Weighted clusters for the spin-1/2 ring-exchange model on a bond-depleted simple cubic lattice, J = (1, 1, 0.6), K = 0.2

Spins 1/2 sit on an infinite simple cubic lattice with 1/3 of its bonds removed. Its 3D cell has four sites (A, B1, B2, C), and B1(1,0,0) is B1 shifted by (1,0,0) cells. Each cell's eight bonds form three symmetry classes:
class 1, J₁ = 1: A–B1, A–B1(1,0,0), A–B2, A–B2(1,0,0) (making one-dimensional strands)
class 2, J₂ = 1: A–C, A–C(0,1,−1) (making chains)
class 3, J₃ = 0.6: B1–B2(0,−1,0), B1–B2(0,0,−1) (making chains)
H = Σ J Sᵢ·Sⱼ + K Σ R counts each bond once, with K = 0.2 and ħ = 1. Each cell has a term R on the ring A–B1(1,0,0)–A(1,0,0)–B2(1,0,0). It is the cyclic permutation of the four spins plus its inverse. Bound the ground-state energy per site, e.

Bounds are rounded outwards (lower ones down, upper ones up). Unless stated otherwise, gaps and percentages come from the printed numbers.

Let c₁, c₂, c₃ be the means of ⟨S·S⟩ over each class and r that of ⟨R⟩ over the rings. Then e = c₁ + 0.5 c₂ + 0.3 c₃ + 0.05 r. One bond has S·S = −3/4, 1/4 at total spin 0, 1, with levels −0.75, 0.25 in classes 1 and 2; −0.45, 0.15 in class 3. R lies between −2 and 2. Term by term, e ≥ −(3/2) × 0.75 − (1/2) × 0.45 − (1/4) × 0.4 = −1.4500.

Any state bounds e from above. These repeat a unit along the given cell vectors, perhaps with commuting or disjoint gates on top, so that interval arithmetic can evaluate them on the infinite lattice.
optimized unit | repeated by | e ≤
eight unentangled spins | (1,0,0) (0,1,1) (0,1,−1) | −0.45 + 10⁻⁶
one 16-site cluster | (1,1,−1) (1,−1,1) (1,−1,−1) | −0.5210
one 16-site cluster joined by two 4-site, two 3-site and one 2-site gate | (1,1,−1) (1,−1,1) (1,−1,−1) | −0.5582

For Anderson's cluster bound, spread one cell's total couplings, 4 for c₁, 2 for c₂, 1.2 for c₃ and 0.2 for r, over the matching terms in a cluster, to make an operator W. Averaged over its symmetry copies, ⟨W⟩ = 4e in the ground state, so e ≥ λ/4 for its lowest eigenvalue λ. The weights can be tuned, and other terms added with weights that cancel over equivalent places, since neither changes that average. These are five of 38 clusters tried with tuned weights, each the best trade-off of bound and simplicity in its size range, except III, picked as a weaker contrast:
I, A with its six neighbours and three further sites: A, B1, B1(1,0,0), C, C(0,1,−1), B2, B2(1,0,0), A(−1,0,0), B1(0,1,0), B1(0,0,1)
II, a class-1 bond with its eight neighbours and two further sites: A, B1, A(−1,0,0), B2, B1(1,0,0), B2(1,0,0), B2(0,−1,0), B2(0,0,−1), A(1,0,0), C, C(0,1,−1), B1(−1,0,0)
III, a class-1 square with eight of its twelve neighbours: A, B1, A(−1,0,0), B2, B1(0,1,0), B1(0,0,1), B2(0,−1,0), B2(0,0,−1), C, C(−1,0,0), C(0,1,−1), C(−1,1,−1)
IV, A with its six neighbours and six further sites: A, B1, B1(1,0,0), C, C(0,1,−1), B2, B2(1,0,0), A(−1,0,0), A(1,0,0), B1(0,1,0), B1(0,0,1), B2(0,−1,0), B2(0,0,−1)
V, a class-1 bond with its eight neighbours and five further sites: A, B1, A(−1,0,0), B2, B1(1,0,0), B2(1,0,0), B2(0,−1,0), B2(0,0,−1), A(1,0,0), C, C(0,1,−1), B1(0,1,0), B1(0,0,1), C(−1,0,0), C(−1,1,−1)

The table has certified lower bounds on e, with the number of free weights in brackets. The gap is from a row's best bound to the best trial state's energy, relative to 0.5707, that state's depth below the infinite-temperature energy 0.0125.
cluster | sites | bonds by class | equal weights | tuned weights | added pair terms | added four-site terms | gap | seconds
I | 10 | 6+2+2 | −0.6666 | −0.6279 (5) | −0.6203 (13) | −0.6167 (96) | 10% | 1
II | 12 | 9+2+2 | −0.6987 | −0.6211 (9) | −0.6100 (25) | not run | 9.1% | 0.8
III | 12 | 4+4+4 | −0.6396 | none free | none free | none free | 14% | <0.1
IV | 13 | 8+2+4 | −0.6717 | −0.6151 (4) | −0.6093 (10) | not run | 9.0% | 0.7
V | 15 | 8+4+4 | −0.6507 | −0.6110 (5) | −0.5998 (16) | not run | 7.3% | 11
On V, tuned weights close 43% of the gap from −0.6507 and added pair terms 12%. The 10 sites of I beat the 12 of III by 0.0229.

Number the sites of IV from 1 to 13. Each row's terms share its weight evenly.
for | terms | equal weight | mean in a ground state of that W | tuned weight
c₁ | 1–2, 1–6 | 1 | −0.184 | 1.99
c₁ | 1–3, 1–7 | 1 | −0.194 | 1.43
c₁ | 2–8, 6–8 | 1 | −0.406 | 0.45
c₁ | 3–9, 7–9 | 1 | −0.477 | 0.13
c₂ | 1–4, 1–5 | 2 | −0.464 | 2
c₃ | 2–12, 2–13, 6–10, 6–11 | 1.2 | −0.389 | 1.2
r | 8–2–1–6 | 0.1 | −0.230 | 0.11
r | 1–3–9–7 | 0.1 | −0.084 | 0.09
Equal weights let c₁ be −0.477 on 3–9 but −0.184 on the equivalent 1–2. Tuning gives these two terms the weights 0.065 and 1.0, and both means become −0.294 in a mixture of the tuned W's lowest states. For total Sᶻ = 1/2, 3/2, 5/2, 7/2, 9/2, W's lowest levels are −2.4604, −2.4204, −2.3393, −2.1972, −1.8621, and no other sector goes below the least of them. With these rounded weights, interval Cholesky factorization proves W ≥ −2.4604, so e ≥ −0.6151.

That optimum still tells apart operators that the lattice makes equivalent. Added terms equalize the sets (a) and (b) in turn, each the best of up to four tried, using two of the six further free weights.
set | added terms | mean just before its turn | weight
(a) | S·S on 2–6 | 0.198 | −0.34
(a) | S·S on 3–7 | 0.250 | 0.34
(b) | S·S on 2–9, 6–9 | −0.193 | 0.13
(b) | S·S on 3–8, 7–8 | −0.318 | −0.13
The eight earlier weights are now 1.93, 1.56, 0.43, 0.08, 2, 1.2, 0.11, 0.09. With this rounding, W ≥ −2.4377, so e ≥ −0.6095, a gain of 0.0056. With unrounded weights, the two steps bring 60% and 40% of the gain. The table's −0.6093 comes from a separate certificate, with all ten free weights tuned to seven decimals.

The best lower bound is the table's entry for V with added pair terms, whose certificate isn't printed. So −0.5998 ≤ e ≤ −0.5582, which is 0.1082 to 0.1498 below the unentangled state's −0.45. Diagonalizing 16 sites with periods (1,1,−1) (1,−1,1) (0,1,1) gives an uncertified −0.6032, which the lower bound rules out for the infinite lattice.
uncertified mean | optimum of cluster V | best trial state | difference × coefficient in e
c₁ | −0.2850 | −0.2975 | −0.0125
c₂ | −0.3738 | −0.3448 | 0.0145
c₃ | −0.3944 | −0.2893 | 0.0315
r | −0.1909 | −0.0325 | 0.0079
The last column adds up to 0.0414, which differs from cluster V's gap of 0.0416 owing to rounding.

Retuning cluster IV, without added terms, at other values of K gives these bounds, beside its uncertified means:
K | e ≥ | c₁ | c₂ | c₃ | r
−0.4 | −0.6516 | −0.32 | −0.31 | −0.39 | 0.60
−0.2 | −0.6267 | −0.32 | −0.34 | −0.40 | 0.39
0 | −0.6137 | −0.31 | −0.36 | −0.41 | 0.12
0.4 | −0.6327 | −0.28 | −0.36 | −0.41 | −0.51
0.6 | −0.6654 | −0.26 | −0.33 | −0.39 | −0.79
1 | −0.7661 | −0.24 | −0.25 | −0.36 | −1.18
Used as a trial state at another K, the original ground state has energy e + (0.25 r)(K − 0.2), which can't be below that row's bound. Since e ≤ −0.5582, K = 1 gives r ≥ (−0.7661 + 0.5582)/0.2 ≥ −1.040 and K = −0.4 gives r ≤ (−0.6516 + 0.5582)/(−0.15) ≤ 0.623.